Bounds on the magnetization of the depleted Kondo model on a chain with pentagons and four sites per cell at n = 5/4

Spin-½ electrons move on an infinite one-dimensional lattice with sites A, B, C and D in each cell. Each site i of kind B, C or D also has a localized spin ½, labelled i′. Each cell's bonds, with the far end's cell offset in brackets, are of three types:
  α: A–D, D–A(1)
  β: B–D, C–D
  γ: B–B(1), C–C(1)
Coordination numbers are 2 for A, 3 for B and C, and 4 for D.

  H = −Σ_bonds t T_ij + Σ_sites J_K S_i·S_i′,

with T_ij = Σ_σ (c†_iσ c_jσ + h.c.), n_i = n_i↑ + n_i↓ and S_i the spin at i. Here t = 1; J_K = 0 on A; J_K = 1 on B, C and D. There are n = 5/4 electrons per site, or 5 per cell. Let m be twice the total Sᶻ per site, and e(m) the lowest energy per site at that m. How large can m be in a ground state, with and without a field term −b m?

Bounds are rounded outwards (lower ones down, upper ones up), and the lines' intercepts down; a tiny safety margin can shift even round values. Percentages come from the printed numbers, and the percentage of saturation is rounded up.

Lower bounds come from Anderson's argument. In a symmetry-averaged state equivalent terms have equal means, so one cell of H − μ Σ n_i − 2bSᶻ has the same mean as any cluster operator h with the same total coefficient for each type of term. That mean is at least the lowest level of h over all particle numbers, or the sum of these if several clusters share h. The equivalent sites are B ~ C. The coefficients are optimized on the sites B0 D0 B1 (I) and D0 A1 D1 (II), and then on B0 D0 A1 B1 D1, in 0.8 s a point. Sites are named by position, so B1 is site B of cell 1. Upper bounds are from matrix-product states of bond dimension up to 56. The gap between the two is given relative to the energy 0.903 that the lowest trial state gains over uncorrelated sites, filled at random so as to minimize just the on-site terms. These have energy −0.563.

At m = 1/4, with sites numbered from 1 as listed, the coefficients on three sites, at μ = 0.66 and b = 0.01, round to
  h on I = −2 T_12 − 2 T_13 + 1.71 S_1·S_1′ + 0.29 S_3·S_3′ + 0.34 S_2·S_2′ − 1.36 n_1 + 0.04 n_3 − 0.34 n_2 − 0.1 Sᶻ_1 + 0.06 Sᶻ_3 − 0.03 Sᶻ_1′ − 0.01 Sᶻ_3′ + 0.01 Sᶻ_2.
  h on II = −2(T_12 + T_23)/2 + 0.66(S_1·S_1′ + S_3·S_3′)/2 − 0.66 n_2 − 0.32(n_1 + n_3)/2 − 0.02 Sᶻ_2 − 0.03(Sᶻ_1 + Sᶻ_3)/2 − 0.02(Sᶻ_1′ + Sᶻ_3′)/2.
With 0, 1, 2, … electrons the lowest levels are about −0.02, −4.50, −7.38, −7.696, −7.690, −6.05, −3.34 on I; −0.01, −1.93, −3.71, −4.038, −4.038, −3.10, −1.97 on II. The proved minima give e ≥ [−7.6965 − 4.0380 + 0.66 × 5 + 0.01]/4 ≥ −2.107. A separate certificate, not shown, has less rounded coefficients, and its own minima over all particle numbers give −2.105.

At m = 5/4, the coefficients on three sites, at μ = 1.31 and b = 2.02, round to
  h on I = −2 T_12 − 2 T_13 + 1.33 S_1·S_1′ + 0.67 S_3·S_3′ + 0.39 S_2·S_2′ − 1.51 n_1 − 1.11 n_3 − 0.83 n_2 − 5.94 Sᶻ_1 − 2.14 Sᶻ_3 − 5.26 Sᶻ_1′ − 2.82 Sᶻ_3′ − 2.28 Sᶻ_2 − 2.01 Sᶻ_2′.
  h on II = −2(T_12 + T_23)/2 + 0.61(S_1·S_1′ + S_3·S_3′)/2 − 1.31 n_2 − 0.48(n_1 + n_3)/2 − 4.04 Sᶻ_2 − 1.76(Sᶻ_1 + Sᶻ_3)/2 − 2.03(Sᶻ_1′ + Sᶻ_3′)/2.
The levels are about −5.05, −11.13, −13.48, −15.412, −15.414, −15.399, −11.95 on I; −1.02, −4.95, −5.98, −6.580, −6.580, −6.46, −4.60 on II. The proved minima give e ≥ [−15.4138 − 6.5804 + 1.31 × 5 + 2.02 × 5]/4 ≥ −1.337. A separate certificate with less rounded coefficients gives −1.335.

The table's other lower bounds, including all those on 5 sites, come from separate certificates that are not shown. Unless stated otherwise, what follows uses the better lower bound in each row. Full polarization is m = 3/2. Each certificate holds at every m, as a line of slope b below e(m).
m | lower bound, 3 sites | lower bound, 5 sites | upper bound | gap | the better bound's line
0 | −2.107 | −1.922 | −1.466 | 50% | −1.922
1/4 | −2.105 | −1.919 | −1.462 | 51% | −1.924 + 0.018m
1/2 | −2.101 | −1.914 | −1.448 | 52% | −1.93 + 0.032m
3/4 | −2.090 | −1.904 | −1.431 | 52% | −2.077 + 0.23m
1 | −1.805 | −1.574 | −1.261 | 35% | −3.287 + 1.713m
5/4 | −1.335 | −1.081 | −0.849 | 26% | −3.764 + 2.146m
3/2 | −0.644 | −0.545 | −0.414 | 15% | –
At full polarization any large enough b will do, so no line is listed.

Without a field, no line may lie above a trial energy at the ground state's m. Here the state with m = 0 reaches −1.466, so m ≤ (−1.466 + 3.287)/1.713 ≤ 1.07. That is 72% of saturation at most. By convexity and spin reversal e(0) is the minimum, so full polarization costs at least −0.545 + 1.466 = 0.921 and at most −0.414 + 1.922 = 1.508 per site. To beat the state with m = 1, saturation needs b ≥ (−0.545 + 1.261)/0.5 ≥ 1.432.

In a field, m minimizes e − bm. A line a + sm and a trial value Φ of e − bm then require a + (s − b)m ≤ Φ.
  At b = 0.4 the state with m = 3/4 reaches −1.731, so m ≤ (−1.731 + 3.764)/(2.146 − 0.4) ≤ 1.17.
  At b = 0.9 the state with m = 1 reaches −2.161, so m ≥ (−2.161 + 1.924)/(0.018 − 0.9) ≥ 0.26 and m ≤ (−2.161 + 3.764)/(2.146 − 0.9) ≤ 1.29.
  At b = 1.3 the state with m = 1 reaches −2.561, so m ≥ (−2.561 + 1.930)/(0.032 − 1.3) ≥ 0.49 and m ≤ (−2.561 + 3.764)/(2.146 − 1.3) ≤ 1.43.
  At b = 1.7 the state with m = 5/4 reaches −2.974, so m ≥ (−2.974 + 1.930)/(0.032 − 1.7) ≥ 0.62.

Convexity also brackets the field that holds a given m between chords (lower limits under 0.01 are left out):
  m = 1/4: b ≤ (−1.261 + 1.919)/0.75 ≤ 0.88
  m = 1/2: b ≤ (−1.261 + 1.914)/0.5 ≤ 1.31
  m = 3/4: b ≤ (−0.414 + 1.904)/0.75 ≤ 1.99
  m = 1: b ≤ (−0.414 + 1.574)/0.5 ≤ 2.32
  m = 5/4: b ≥ (−1.081 + 1.261)/0.25 ≥ 0.72 and b ≤ (−0.414 + 1.081)/0.25 ≤ 2.67